The minimal polynomial of five Pauli strings on two qubits

Each site has a spin ½ with Pauli matrices X, Y, Z, and a string is a product of these. Without writing a matrix, find the lowest eigenvalue E₀ of
  (a) H = −X₁ + Y₁ + X₁X₂ − Z₁X₂ − Y₁X₂
  (b) H = 4X₁ − Y₁ − 3X₁X₂ + 4Z₁X₂ + 2Y₁X₂
  (c) H = 3X₁ + 3Y₁ + X₁X₂ + 2Z₁X₂ + 2Y₁X₂
  (d) H = 2X₁ − Y₁ − X₁X₂ − 2Z₁X₂ − Y₁X₂

(a) In H², only commuting pairs leave cross terms:
  2(−X₁)(X₁X₂) = −2X₂
  2(Y₁)(−Y₁X₂) = −2X₂
Multiplying on,
  H² = 5 − 4X₂
  H³ = −9X₁ + 9Y₁ + 9X₁X₂ − 5Z₁X₂ − 9Y₁X₂ + 4Z₁
  H⁴ = 41 − 40X₂

Try H⁴ = a + bH + cH² + dH³. Four of the coefficients require
  X₂: −4c = −40
  Z₁: 4d = 0
  constant: a + 5c = 41
  X₁: −b − 9d = 0
The only solution is a = −9, b = 0, c = 10, d = 0, and it fits every string. No lower degree works, so the eigenvalues are exactly the roots of x⁴ − 10x² + 9 = (x − 3)(x − 1)(x + 1)(x + 3). The lowest root is −3.

Dividing out that root leaves q(x) = x³ − 3x² − x + 3, with q(E₀) = −48, and the projector on the lowest level is
  q(H)/q(E₀) = (1/4)[1 + (2/3)X₁ − (2/3)Y₁ − (2/3)X₁X₂ + (1/3)Z₁X₂ + (2/3)Y₁X₂ − X₂ − (1/3)Z₁].
Its trace is 4·(1/4) = 1, the number of ground states, and each coefficient in the bracket is that string's mean over them. As a check, ⟨H⟩ = −2/3 − 2/3 − 2/3 − 1/3 − 2/3 = −3.

(b) The cross terms are
  2(4X₁)(−3X₁X₂) = −24X₂
  2(−Y₁)(2Y₁X₂) = −4X₂
Multiplying on,
  H² = 46 − 28X₂
  H³ = 268X₁ − 102Y₁ − 250X₁X₂ + 184Z₁X₂ + 120Y₁X₂ − 112Z₁
  H⁴ = 2900 − 2576X₂

Try H⁴ = a + bH + cH² + dH³. Four of the coefficients require
  X₂: −28c = −2576
  Z₁: −112d = 0
  constant: a + 46c = 2900
  X₁: 4b + 268d = 0
The only solution is a = −1332, b = 0, c = 92, d = 0, which fits every string and gives x⁴ − 92x² + 1332 = (x² − 74)(x² − 18). The factor x² − 74 first vanishes at −√74 ≈ −8.60 and x² − 18 first vanishes at −3√2 ≈ −4.24. The lowest root is −√74 ≈ −8.6023.

Now q(x) = x³ − √74 x² − 18x + 18√74, with q(E₀) = −112√74, and
  q(H)/q(E₀) = (1/4)[1 − (7√74/74)X₁ + (3√74/74)Y₁ + (7√74/74)X₁X₂ − (2√74/37)Z₁X₂ − (3√74/74)Y₁X₂ − X₂ + (2√74/37)Z₁].
Its trace is 4·(1/4) = 1. As a check, ⟨H⟩ = 4·(−7√74/74) − 3√74/74 − 3·(7√74/74) + 4·(−2√74/37) + 2·(−3√74/74) = −√74.

(c) The cross terms are
  2(3X₁)(X₁X₂) = 6X₂
  2(3Y₁)(2Y₁X₂) = 12X₂
Multiplying on,
  H² = 27 + 18X₂
  H³ = 99X₁ + 117Y₁ + 81X₁X₂ + 54Z₁X₂ + 108Y₁X₂ + 36Z₁
  H⁴ = 1053 + 972X₂

Try H⁴ = a + bH + cH² + dH³. Four of the coefficients require
  X₂: 18c = 972
  Z₁: 36d = 0
  constant: a + 27c = 1053
  X₁: 3b + 99d = 0
The only solution is a = −405, b = 0, c = 54, d = 0, which fits every string and gives x⁴ − 54x² + 405 = (x − 3)(x + 3)(x² − 45). The lowest root is −3√5 ≈ −6.7082.

Now q(x) = x³ − 3√5 x² − 9x + 27√5, with q(E₀) = −216√5, and
  q(H)/q(E₀) = (1/4)[1 − (4√5/15)X₁ − (√5/3)Y₁ − (4√5/15)X₁X₂ − (2√5/15)Z₁X₂ − (√5/3)Y₁X₂ + X₂ − (2√5/15)Z₁].
Its trace is 4·(1/4) = 1. As a check, ⟨H⟩ = 3·(−4√5/15) + 3·(−√5/3) − 4√5/15 + 2·(−2√5/15) + 2·(−√5/3) = −3√5.

(d) The cross terms are
  2(2X₁)(−X₁X₂) = −4X₂
  2(−Y₁)(−Y₁X₂) = 2X₂
Multiplying on,
  H² = 11 − 2X₂
  H³ = 24X₁ − 9Y₁ − 15X₁X₂ − 22Z₁X₂ − 9Y₁X₂ + 4Z₁
  H⁴ = 125 − 44X₂

Try H⁴ = a + bH + cH² + dH³. Four of the coefficients require
  X₂: −2c = −44
  Z₁: 4d = 0
  constant: a + 11c = 125
  X₁: 2b + 24d = 0
The only solution is a = −117, b = 0, c = 22, d = 0, which fits every string and gives x⁴ − 22x² + 117 = (x − 3)(x + 3)(x² − 13). The lowest root is −√13 ≈ −3.6056.

Now q(x) = x³ − √13 x² − 9x + 9√13, with q(E₀) = −8√13, and
  q(H)/q(E₀) = (1/4)[1 − (3√13/13)X₁ + (3√13/13)X₁X₂ + (2√13/13)Z₁X₂ − X₂ − (2√13/13)Z₁].
Its trace is 4·(1/4) = 1. As a check, ⟨H⟩ = 2·(−3√13/13) − 3√13/13 − 2·(2√13/13) = −√13.